Relaxation rate of a facilitated spin chain with a softened constraint

In equilibrium the sites of an infinite chain independently hold 0 or 1, with probabilities 1/3 and 2/3. Site i is redrawn at rate 1 if at least one of the sets {i + 1, i + 2} and {i − 2, i − 1, i + 2} holds only 1's, and at rate 1/10 otherwise. Bound the generator's gap Δ.

All bounds are rounded outwards (lower ones down, upper ones up). The percentage width comes from the printed bounds, as does the percentage after “at least”, which is rounded down.

Minus the generator is H = Σhᵢ, where hᵢ = g(1 − average over site i), and the rate g depends on the context, which is written with a dot for that site. Comparison with independent sites gives Δ ≥ 1/10.

On 2 free sites (in parentheses) between fixed ones, the nonzero blocks of H are
00(00,01,10,11)00 (and 5 more with this spectrum): [[4,−2,−2,0], [−1,3,0,−2], [−1,0,3,−2], [0,−1,−1,2]]/30, eigenvalues 0, 1/10 (×2), 1/5
00(00,01,10,11)10 (and 4 more with this spectrum): [[4,−2,−2,0], [−1,21,0,−20], [−1,0,3,−2], [0,−10,−1,11]]/30, characteristic polynomial x(10x − 1)(100x² − 120x + 17), eigenvalues 0, 1/10, (6 − √19)/10, (6 + √19)/10
00(00,01,10,11)11 (and 2 more with this spectrum): [[22,−20,−2,0], [−10,30,0,−20], [−1,0,21,−20], [0,−10,−10,20]]/30, eigenvalues 0, 1/2, 1, 8/5
11(00,01,10,11)10: [[22,−2,−20,0], [−1,21,0,−20], [−10,0,12,−2], [0,−10,−1,11]]/30, eigenvalues 0, 1/10, 1, 11/10
11(00,01,10,11)11: [[4,−2,−2,0], [−1,3,0,−2], [−1,0,3,−2], [0,−1,−1,2]]/3, eigenvalues 0, 1 (×2), 2

On 3 free sites, the slowest blocks of H are
00(000,001,010,011,100,101,110,111)00 (and 2 more with this spectrum): [[6,−2,−2,0,−2,0,0,0], [−1,5,0,−2,0,−2,0,0], [−1,0,5,−2,0,0,−2,0], [0,−1,−1,22,0,0,0,−20], [−1,0,0,0,5,−2,−2,0], [0,−1,0,0,−1,4,0,−2], [0,0,−1,0,−1,0,4,−2], [0,0,0,−10,0,−1,−1,12]]/30, characteristic polynomial x(10x − 1)²(5x − 1)²(250x³ − 375x² + 125x − 11), eigenvalues 0, 1/10 (×2), 0.145, 1/5 (×2), 0.283, …
00(000,001,010,011,100,101,110,111)01 (and 2 more with this spectrum): [[6,−2,−2,0,−2,0,0,0], [−1,5,0,−2,0,−2,0,0], [−1,0,5,−2,0,0,−2,0], [0,−1,−1,22,0,0,0,−20], [−1,0,0,0,5,−2,−2,0], [0,−1,0,0,−1,4,0,−2], [0,0,−1,0,−1,0,22,−20], [0,0,0,−10,0,−1,−10,21]]/30, characteristic polynomial x(10x − 1)(5x − 1)(50x² − 45x + 6)(500x³ − 900x² + 305x − 26), eigenvalues 0, 1/10, 0.135, (9 − √33)/20, 1/5, …

Upper bounds. A test function Σₓe^(ikx)uₓ gives Δ ≤ f/S, its Dirichlet form over its variance, per site. Below, [w] is 1 where the string w occurs and 0 elsewhere. For u = [000] at k = 0, f sums probability × rate × |change|² over one direction of each move that contributes: 00(1→0)00 2/243 × 1/30 × 9; 00(1→0)01 4/243 × 1/30 × 4; 00(1→0)10 4/243 × 1/30 × 1; 00(1→0)11 8/243 × 1/3 × 1; 10(1→0)00 4/243 × 1/30 × 4; 10(1→0)01 8/243 × 1/30 × 1; 1(1→0)00 4/81 × 1/30 × 1. S is the Fourier sum of the covariances at all distances, and both come from unrounded values. The best few distinct bounds from each length of string, with k the best multiple of π/2 or π/3 for each u:
u | mean | covariance at distance 0, 1, … | k | S | f | Δ ≤
[0] | 1/3 | 2/9 | 0 | 2/9 | 53/405 | 53/90
[00] | 1/9 | 8/81, 2/81 | 0 | 4/27 | 28/405 | 7/15
[10] | 2/9 | 14/81, −4/81 | π | 22/81 | 23/135 | 69/110
[000] | 1/27 | 26/729, 8/729, 2/729 | 0 | 46/729 | 77/3645 | 77/230
[010] | 2/27 | 50/729, −4/729, 8/729 | π | 74/729 | 25/729 | 25/74
[0000] | 1/81 | 80/6561, 26/6561, 8/6561, 2/6561 | 0 | 152/6561 | 284/32805 | 71/190
[01010] | 4/243 | 956/59049, −16/59049, 200/59049, −16/59049, … | π | 0.0251 | 0.0101 | 0.403
[000000] | 1/729 | 0.00137, 0.000455, 80/531441, 26/531441, … | 0 | 0.00272 | 0.00133 | 0.489
Optimizing u on 2, 3, 7, 9 sites (2, 4, 64, 256 parameters, 0.8 s) gives Δ ≤ 0.463, 0.293, 0.2362, 0.2343 at k = 0.

Lower bounds. Let εₘ be the least nonzero level of m consecutive terms with the worst fixed boundary. Terms more than 2 apart commute, so their products are ≥ 0, and ‖h‖ ≤ 1. Squaring the block and adding its translates, as Knabe did, then gives Δ ≥ (mεₘ − 2²)/(m − 2), which no length below makes positive. More flexibly, a semidefinite program makes Σᵢⱼhᵢhⱼ/(m − |i − j|) − γΣhᵢ/m + Y⊗1 − 1⊗Y ≥ 0 on the block, where Y acts on the excited states of m − 1 terms, within each class of strings that they connect. Over all translates Y cancels and only distant products are missing, so H² ≥ γH and Δ ≥ γ.
m | largest matrix | εₘ ≥ | that boundary | unknowns in Y | γ | seconds
3 | 8 | 1/10 | 00…00 | 96 | 0.0641 | 0.1
4 | 16 | 1/10 | 00…00 | 448 | 0.162 | 0.2
5 | 32 | 1/10 | 00…00 | 1920 | 0.216 | 3
6 | 64 | 1/10 | 00…00 | 7936 | 0.2274 | 92
7 | 128 | 0.099999 | 00…00 | – | not run | 0.1
8 | 256 | 0.099999 | 00…00 | – | not run | 0.7

What mattered at m = 5. Each version of that inequality is limited by a worst block state (uncertified), whose products at distance 0, 1, … add up to about the best γ, in units of its energy. With Y = 0 it has ≈0, ≈0, ≈0, 50, 50% of its energy on successive terms (averaged over degenerate states), whereas Y forces equal shares.
version | % of its energy in the leading contexts | products by distance | γ
Y = 0 | 11·10: 26, 11·00: 18, 01·10: 13, 10·10: 13, the rest: 30 | 0.1000, ≈0, ≈0, ≈0, ≈0 | 0.0999
no products beyond distance 2 | 01·11: 14, 01·10: 12, 11·10: 11, 01·00: 10, the rest: 53 | 0.401, −0.089, −0.180 | 0.131
full | 00·11: 13, 00·10: 13, 01·00: 13, 01·10: 11, the rest: 50 | 0.366, −0.099, −0.102, 0.031, 0.020 | 0.216

So 0.2274 ≤ Δ ≤ 0.2343, a width of 2.9% of the upper bound. The level ε₈ ≤ 0.100001, with ≈0, ≈0, ≈0, ≈0, ≈0, ≈0, 50, 50% of its energy on successive terms (averaged over its degenerate states), lies at least 56% below Δ: the ends put it inside the bulk gap.